Band minimum with Rashba spin–orbit coupling and a Zeeman term, in a centred rectangular lattice with plane group c2mm

A spin-½ particle in the infinite plane has H = p² + 0.3 p₁σy − 0.3 p₂σx + 0.05 σz + V, where p₁ and p₂ are the components of −i∇ along ∇x and across it (on the side of ∇y), and

V = 1.5 C₁ + C₂
C₁ = cos x cos y
C₂ = cos 2x cos 2y

The coordinates are the phases bᵢ·r of the conventional cell's reciprocal basis, so ∇² = ∂x² + 0.75∂y², with energies in units of ħ²b₁²/2m. Reciprocal vectors G = (h, j) have integer entries with h + j even, and |G|² = h² + 0.75j². Bound its least energy E₁ over all Bloch vectors.

Bounds are rounded outwards (lower ones down, upper ones up), and squared distances are rounded up. Percentages come from the printed numbers.

Term by term V ≥ −(1.5×1 + 1×1) = −2.5, and subdividing the cell proves V ≥ v = −1.29. First bound E₀, the least energy of p² + V, whose eigenfunction is positive and so fully symmetric.

function | t = p² | mean square
f₁ = 1 | 0 | 1
f₂ = cos x cos y | 1.75 | 1/4
f₃ = cos 2y | 3 | 1/2
f₄ = cos 2x | 4 | 1/2
f₅ = cos 2x cos 2y | 7 | 1/4
f₆ = cos x cos 3y | 7.75 | 1/4
f₇ = cos 3x cos y | 9.75 | 1/4
f₈ = cos 3x cos 3y | 15.75 | 1/4

C₁f₁ = f₂
C₂f₁ = f₅
Vf₁ = 1.5 f₂ + f₅
C₁f₂ = (1/4) f₁ + (1/4) f₃ + (1/4) f₄ + (1/4) f₅
C₂f₂ = (1/4) f₂ + (1/4) f₆ + (1/4) f₇ + (1/4) f₈
Vf₂ = 0.375 f₁ + 0.25 f₂ + 0.375 f₃ + 0.375 f₄ + 0.375 f₅ + 0.25 f₆ + 0.25 f₇ + 0.25 f₈

Orthogonal to f₁ and f₂, p² + V ≥ t + v ≥ 3 − 1.29 = 1.71. So E = −0.298 is a lower bound if the Schur complement of p² + V − E on f₁ and f₂ is nonnegative. Each other function lowers that by at most the product of its couplings over t + v − E, which leaves [[a, b], [b, c]], with
a = 0.298 − 0.25/6.008 ≥ 0.2563
c = 0.5745 − 0.0703125/2.008 − 0.0703125/3.008 − (9/256)/6.008 − 0.015625/6.758 − 0.015625/8.758 − 0.015625/14.758 ≥ 0.5051
|b| = |0.375 − 0.09375/6.008| ≤ 0.3594
As a > 0 and ac ≥ b², E₀ ≥ −0.298. From above, f₁ + u f₂ has energy (0.75 u + 0.5 u²)/(1 + 0.25 u²), and u = −0.67 gives E₀ ≤ −0.249. More functions give −0.28285 ≤ E₀ ≤ −0.28284.

Without V the least energy is min [p² − √(0.09 p² + 0.0025)] = −0.05, so E₁ ≥ −1.3400. Multiplying the minimizing spinor plane wave by that eigenfunction gives E₁ ≤ E₀ − 0.05 ≤ −0.3328. Completing squares, H = (p₁ + 0.15σy)² + (p₂ − 0.15σx)² − 0.045 + 0.05σz + V. A gauge field, even a matrix one, can't bring the kinetic energy below that of the spinor's modulus, so this diamagnetic inequality gives E₁ ≥ E₀ − 0.045 − 0.05 ≥ −0.3779. Or give a share s of p² to the spin terms and the rest to V, and add the two parts' least energies. These rows include the best of s = 0.1, 0.2, …, 0.9:

s | spin part ≥ | lattice part ≥ | E₁ ≥
0.1 | −0.2278 | −0.3057 | −0.5335
0.3 | −0.0834 | −0.3635 | −0.4469
0.5 | −0.0589 | −0.4450 | −0.5039

V's symmetries, with the spin turned to match and time reversed for each reflection, leave 1/4 of the zone, a quadrilateral with corners Γ = (0, 0), (0, 1), (7/8, 0) and (1/8, 1). Keep 82 spinor waves, and use H ≥ p² − 0.3 |p| − 1.34 on the rest, with |p| ≥ |G| − max |k|, in a Schur complement at energy 0.8, to get a lower matrix. Cut the domain into cells, and let μ be the lower matrix's least eigenvalue at k, which is at most the lowest band there. For any point c, μ − |k − c|² is concave in k, so its least value at the corners bounds the whole cell. With rounded entries, eight triangles give E₁ ≥ −0.3939:

corners | μ there | c | squared distance to c | least difference
Γ, (0, 1/2), (1/16, 1/2) | −0.3433, −0.2656, −0.2639 | (0.02, 0.15) | 0.0173, 0.0923, 0.0937 | −0.3606
Γ, (1/4, 1/4), (1/16, 1/2) | −0.3433, −0.3032, −0.2639 | (0.03, 0.14) | 0.0156, 0.0575, 0.0983 | −0.3622
Γ, (7/16, 0), (1/2, 1/2) | −0.3433, −0.2690, −0.1948 | (0.17, 0.17) | 0.0506, 0.0933, 0.1906 | −0.3939
(0, 1/2), (0, 1), (1/16, 1/2) | −0.2656, −0.0505, −0.2639 | (0.02, 0.5) | 0.0004, 0.1879, 0.0019 | −0.2660
(1/16, 1/2), (0, 1), (1/8, 1) | −0.2639, −0.0505, −0.0709 | (1/16, 1/2) | 0, 0.1915, 0.1915 | −0.2639
(1/16, 1/2), (1/2, 1/2), (1/8, 1) | −0.2639, −0.1948, −0.0709 | (0.2, 0.5) | 0.0190, 0.0900, 0.1932 | −0.2848
(1/4, 1/4), (1/2, 1/2), (1/16, 1/2) | −0.3032, −0.1948, −0.2639 | (0.2, 0.32) | 0.0062, 0.1143, 0.0433 | −0.3094
(7/16, 0), (7/8, 0), (1/2, 1/2) | −0.2690, −0.0709, −0.1948 | (0.46, 0.15) | 0.0174, 0.1891, 0.0935 | −0.2883

Ritz's value at Γ gives E₁ ≤ −0.343244. The slack is the distance to the best upper bound, as a share of E₀ − E₁ ≈ 0.0604. Now bisect the worst cell repeatedly, each half keeping its parent's bound if that is better. Here the corner values and distances aren't rounded.

method | E₁ ≥ | slack | time
diamagnetic | −0.3779 | 57% | –
sharing, s = 0.3 | −0.4469 | 172% | –
two triangles | −0.4823 | 230% | 9 ms
eight triangles | −0.3910 | 79% | 46 ms
30 triangles | −0.34371 | 0.77% | 0.2 s
120 triangles | −0.343252 | 0.013% | 0.8 s

So −0.343252 ≤ E₁ ≤ −0.343244. The spin terms gain between 1.20 and 1.21 times what they do without V. At other couplings:

spin–orbit terms times | E₀ − E₁ | without V | a near-best k
0.5 | [0.0525, 0.0526] | 0.0500 | (0, 0)
1 | [0.0603, 0.0605] | 0.0500 | (0, 0)
1.5 | [0.0803, 0.0805] | 0.0630 | (0, 0.21)